Three qubits on a triangle with XX coupling, and two modes with transverse and quadrature coupling

With Pauli matrices X, Y, Z and untruncated oscillators a and b, in units of a's quantum,
H = 0.5(Z₁ + Z₂) + Z₃ + 0.25(X₁X₂ + X₁X₃ + X₂X₃) + a†a + 2b†b + 0.3X₂(a + a†) + [0.5i(Y₁ + Y₂ + Y₃)b† + h.c.].
Bound the ground energy E from below, by sums of squares and by constraints on the ground state's moments.

Bounds are rounded outwards (lower ones down, upper ones up). Gaps and percentages come from the printed numbers, unless stated otherwise.

H is real and commutes with Z₁Z₂Z₃(−1)^(a†a + b†b). A Ritz state with up to 8 quanta gives E ≤ −2.44386971, which is S ≈ 0.384 below the uncoupled level at −2.060. Dropping the squares A†A with A = 0.3X₂ + a and 2A†A with A = 0.25i(Y₁ + Y₂ + Y₃) + b leaves −0.465 + 0.5(Z₁ + Z₂) + Z₃ + 0.25(X₁X₂ − Y₁Y₂ + X₁X₃ − Y₁Y₃ + X₂X₃ − Y₂Y₃), so E ≥ −2.7287, a gap of 0.74 S.

Any other squares A†A may be dropped too, if what remains acts on the qubits alone. Letting A combine a, a†, b, b† and qubit operators of the same symmetry gives −2.4571, closing 95% of that gap. Further terms in A, the best pair first, with the runners-up in brackets:
Z₁Z₂b and Z₁Z₂b†: −2.4477, 99% closed (in their place, the pair with Y₁Y₃b would reach about −2.4482 and that with Z₂Z₃b −2.4485).
Z₂a and Z₂a†: −2.4458, 99% closed (in their place, the pair with Z₂Z₃a would reach about −2.4461 and that with Z₂b −2.4462).
Y₁Y₃b and Y₁Y₃b†: −2.44459, 99.7% closed (in their place, the pair with iX₁Z₂Y₃b would reach about −2.44464 and that with Z₂b −2.44481).

Pruned and rounded, such a certificate is H = R + Σ Qᵢⱼvᵢ†vⱼ, with Q positive semidefinite and given by its lower triangle:
v = (X₁, iY₁, X₂, iY₂, X₃, iY₃, iY₁Z₂, iY₁Z₃, a, b, b†),
Q = [0.18; −0.281, 0.448; 0.19, −0.299, 0.294; −0.086, 0.149, −0.092, 0.129; 0.225, −0.355, 0.239, −0.109, 0.285; −0.158, 0.257, −0.168, 0.135, −0.199, 0.182; −0.077, 0.117, −0.081, 0.009, −0.097, 0.048, 0.045; −0.091, 0.138, −0.096, 0.01, −0.114, 0.057, 0.05, 0.062; 0, 0, 0.3, 0, 0, 0, 0, 0, 1; −0.142, 0.28, −0.151, 0.456, −0.179, 0.392, −0.069, −0.082, 0, 1.878; 0.142, −0.22, 0.151, −0.044, 0.179, −0.108, −0.069, −0.082, 0, 0, 0.122].
Expanding reproduces H's terms with oscillators, for example:
X₂a: 0.3
iY₁b: −0.28 − 0.22 = −0.5
iY₂b: −0.456 − 0.044 = −0.5
iY₃b: −0.392 − 0.108 = −0.5
a†a: 1
b†b: 1.878 + 0.122 = 2
X₁b: −0.142 + 0.142 = 0
X₂b: −0.151 + 0.151 = 0
X₃b: −0.179 + 0.179 = 0
iY₁Z₂b: 0.069 − 0.069 = 0
What remains is R = −1.747 − 0.062Z₁ + 0.082Z₂ + 0.326Z₃ − 0.13X₁X₂ − 0.136Y₁Y₂ − 0.154Z₁Z₂ − 0.2X₁X₃ − 0.286Y₁Y₃ − 0.182Z₁Z₃ − 0.228X₂X₃ − 0.27Y₂Y₃ − 0.1Z₂Z₃ − 0.02Y₁Y₂Z₃ − 0.096Y₁Z₂Y₃, whose lowest eigenvalue gives E ≥ −2.532. This short version closes 69% of the first gap.

Allowing every A that is linear in the oscillators is the same as minimizing ⟨H⟩ over moments of degree 2 with all ⟨A†A⟩ ≥ 0, and gives −2.443884. An eigenstate also has ⟨[H, O]⟩ = 0, which that optimum violates. Of the most violated cases, these four gain most, with shares from unrounded bounds:
[H, Y₁Y₃a²] = −0.6Y₁X₂Y₃a − iX₁Y₃a² − 2iY₁X₃a² − 2Y₁Y₃a² + 0.5i(Y₁X₂Z₃a² + Z₁X₂Y₃a²) has the mean −0.0018. Imposed alone, it closes 3.4% of what is left.
[H, iZ₂Y₃a] = 0.3Y₂Y₃ + 2Z₂X₃a − iZ₂Y₃a + 0.5(X₁Y₂Y₃a − X₁Z₂Z₃a) + 0.6(Y₂Y₃a² + Y₂Y₃a†a) + i(X₂Y₃ab − X₂Y₃b†a) has the mean 3.9e-4. Imposed alone, it closes under 1% of what is left.
[H, X₃a] = −0.3X₂X₃ − X₃a + 2iY₃a − Z₃ab + Z₃b†a has the mean −2.9e-4. Imposed alone, it closes under 1% of what is left.
[H, Z₂X₃a] = −0.3iY₂X₃ − 0.5iY₂a − Z₂X₃a + 2iZ₂Y₃a − 0.5iX₁Y₂X₃a − 0.6i(Y₂X₃a² + Y₂X₃a†a) + X₂X₃ab − X₂X₃b†a − Z₂Z₃ab + Z₂Z₃b†a has the mean −3.2e-4. Imposed alone, it closes under 1% of what is left.
A ground state has ⟨O†[H, O]⟩ ≥ 0 as well, since O cannot lower its energy. The cases that limit the fourth moments are
O = a²: ⟨0.6X₂a†²a + 2a†²a²⟩ ≤ 0.
O = ab: ⟨0.5i(Y₁a†b†a + Y₂a†b†a + Y₃a†b†a) + 0.3X₂a†b†b + 3a†b†ab⟩ ≤ 0.
O = b²: ⟨i(Y₁b†²b + Y₂b†²b + Y₃b†²b) + 4b†²b²⟩ ≤ 0.

In the table O runs over the products whose commutator fits the degree, and ⟨Oᵢ†[H, Oⱼ]⟩ is a positive matrix. A row keeps the bound from a subset of its constraints if that came out higher.
constraints | moments | lower bound | gap/S | time
degree 2: squares | 251 | −2.443884 | 3.7e-5 | 60 ms
and [H, O] | 251 | −2.4438752 | 1.4e-5 | 80 ms
and O†[H, O] | 251 | −2.4438746 | 1.3e-5 | 0.3 s
degree 4: squares alone | 1143 | −2.443884 | 3.7e-5 | 2 s
and O†[H, O] for O = a², ab, b² | 1143 | −2.44386975 | 1.0e-7 | 3 s
and [H, O] | 1143 | −2.44386974 | 7.8e-8 | 5 s
and O†[H, O] | 1143 | −2.44386974* | 7.8e-8 | 40 s
*Proved, but the solver was too inaccurate to tell whether these constraints give more.
Squares of degree 4 alone gain nothing, as their quartic terms cannot cancel. The solver's residuals are bounded with the ground state's ‖aᵏψ‖ ≤ 0.3ᵏ and ‖bᵏψ‖ ≤ 0.75ᵏ, which follow from taking those powers for O. Maximizing ⟨H⟩ under the last row's constraints gives E ≤ −2.44370 with no trial state.

With ⟨H⟩ held below the Ritz bound, the sixth row encloses these moments of the equal mixture of ground states:
moment | first row's optimum (uncertified) | proved
⟨Z₁⟩ | −0.818 | [−0.8178, −0.8177]
⟨Z₂⟩ | −0.787 | [−0.7875, −0.7874]
⟨Z₃⟩ | −0.896 | [−0.8961, −0.8960]
⟨X₁X₂⟩ | −0.237 | [−0.2372, −0.2371]
⟨X₁X₃⟩ | −0.131 | [−0.1310, −0.1309]
⟨X₂X₃⟩ | −0.133 | [−0.1328, −0.1327]
⟨X₂a⟩ | −0.138 | [−0.1384, −0.1383]
⟨iY₁b⟩ | 0.309 | [0.3086, 0.3087]
⟨iY₂b⟩ | 0.302 | [0.3017, 0.3018]